Positive kernels for the spin-½ chain with Heisenberg couplings (1/r)(3/4)^(r − 1) and short-range Ising bonds

Each site n ∈ ℤ has a spin Sₙ of length ½ (ħ = 1), and

H = Σₙ Σᵣ J(r) Sₙ·Sₙ₊ᵣ + Σₙ [−0.5 SᶻₙSᶻₙ₊₁],

with J(r) = (1/r)(3/4)^(r − 1) for every r ≥ 1. Bound the ground-state energy per site, e, with no cut-off on the range.

Bounds are rounded outwards (lower ones down, upper ones up), and each term of a lower bound, such as the self-energy, is rounded down. Gaps and percentages come from the printed numbers.

For a block of ℓ adjacent spins with total spin T, let Q(ℓ) = T² ≥ 0. Summed over positions, it holds each pair at distance r < ℓ with weight 2(ℓ − r), and each Sₙ² with weight ℓ. Since J = 1, 3/8, 3/16, 27/256, 81/1280, 81/2048, … is convex, the numbers a(ℓ) = [J(ℓ − 1) − 2J(ℓ) + J(ℓ + 1)]/2 are positive: a(4) = 51/2560, a(5) ≈ 0.00923, a(6) ≈ 0.00480, a(7) ≈ 0.00269, …. Per site, the sum of a(ℓ)Q(ℓ) over ℓ ≥ 4 is ½G(0) Sₙ² + Σᵣ G(r) Sₙ·Sₙ₊ᵣ, where G equals J for r ≥ 3 and continues inwards along a straight line, G(2) = 69/256, G(1) = 45/128 and G(0) = 111/256. G is called a positive kernel because this operator is nonnegative. Odd blocks have half-integer spin and Q ≥ 3/4, so it is even at least (3/4)[a(5) + a(7) + …] ≥ 0.0102.

Taking that operator out of H leaves J − G = 83/128 at r = 1 and 27/256 at r = 2, the short-range terms, and the self-energy −(111/512) Sₙ² = −333/2048. Apart from that constant, this is the sum of the translates of

K = (83/256) (S₁·S₂ + S₂·S₃) + (27/256) S₁·S₃ − (1/4) (Sᶻ₁Sᶻ₂ + Sᶻ₂Sᶻ₃),

and so at least K's lowest level per site. The sectors of K begin at −0.2222 for total Sᶻ = ±½ (3 states) and 65/1024 ≈ 0.063 for ±3/2 (1). So e ≥ −0.2222 − 0.1626 + 0.0102 = −0.3746.

A matrix-product state of bond dimension 24, with blocks of over 49 spins bounded piecewise by Cauchy–Schwarz, gives e ≤ −0.329. It has ⟨Q(4)⟩ = 0.77, ⟨Q(5)⟩ = 0.89, ⟨Q(6)⟩ = 0.86, ⟨Q(7)⟩ = 0.94 and ⟨Q(12)⟩ = 1.03. Its Σ a(ℓ)[⟨Q(ℓ)⟩ − min Q(ℓ)] over 4 ≤ ℓ ≤ 49 is 0.0244, which is 54% of the gap from −0.329 down to −0.3746.

Using only blocks with ℓ ≥ 6 gives G(0), …, G(4) ≈ 0.1819, 0.1582, 0.1345, 0.1107, 0.0870, so J − G ≈ 0.8418, 0.2405, 0.0768, 0.0185. Sharing each remaining term unevenly among its copies on five spins gives

K = 0.12 S₁·S₂ + 0.3009 S₂·S₃ + 0.3009 S₃·S₄ + 0.12 S₄·S₅ + 0.02 S₁·S₃ + 0.2005 S₂·S₄ + 0.02 S₃·S₅ + 0.0384 S₁·S₄ + 0.0384 S₂·S₅ + 0.0185 S₁·S₅ − 0.08 Sᶻ₁Sᶻ₂ − 0.17 Sᶻ₂Sᶻ₃ − 0.17 Sᶻ₃Sᶻ₄ − 0.08 Sᶻ₄Sᶻ₅.

The sectors of K begin at −0.28554 for total Sᶻ = ±½, −0.179 for ±3/2 and 0.1694 for ±5/2. So e ≥ −0.2856 − 0.0683 (self-energy) + 0.0032 (odd blocks) − 0.0001 (rounding of the couplings) = −0.3508.

Below, couplings that fit in a cluster are bounded by minimizing over density matrices with equal left and right marginals. The longer ones are each set to their least value, −0.75 J(r), or absorbed in a kernel that equals J at those distances. It is the straight line, or an optimized one that may hold any squares of weighted sums of 25 adjacent spins and reweight the odd blocks. A gap is the distance to −0.329 as a fraction of |e| ≈ 0.329.

spins | ΣJ beyond the cluster | bond by bond | gap | straight line | gap | optimized | gap | its time
3 | 0.47 | −0.683 | 108% | −0.3746 | 14% | −0.371 | 13% | 0.1 s
4 | 0.29 | −0.636 | 93% | −0.373 | 13% | −0.371 | 13% | 0.2 s
5 | 0.18 | −0.474 | 44% | −0.3505 | 6.5% | −0.349 | 6.1% | 0.2 s
6 | 0.12 | −0.456 | 39% | −0.3501 | 6.4% | −0.349 | 6.1% | 0.2 s
7 | 0.078 | −0.395 | 20% | −0.342 | 4.0% | −0.341 | 3.6% | 0.4 s
8 | 0.052 | −0.388 | 18% | −0.341 | 3.6% | −0.341 | 3.6% | 3 s

Altogether −0.341 ≤ e ≤ −0.329. The lower bound comes from the table's optimized entry for eight spins, by a separate certificate that is not printed. On eight spins the optimized kernel leaves a gap of 0.012, 4.9 times smaller than the 0.059 from bounding far bonds one by one. The kernels there, and the uncertified means of Sₙ·Sₙ₊ᵣ, are:

r | J | straight-line G | optimized G | mean with the optimized G | in the trial state
0 | – | 0.061 | 0.065 | – | –
1 | 1.0 | 0.056 | 0.060 | −0.450 | −0.435
2 | 0.38 | 0.050 | 0.056 | 0.180 | 0.156
3 | 0.19 | 0.044 | 0.049 | −0.166 | −0.121
4 | 0.11 | 0.039 | 0.044 | 0.135 | 0.081
5 | 0.063 | 0.033 | 0.037 | −0.166 | −0.069
6 | 0.040 | 0.028 | 0.030 | 0.180 | 0.053
7 | 0.025 | 0.022 | 0.024 | −0.450 | −0.047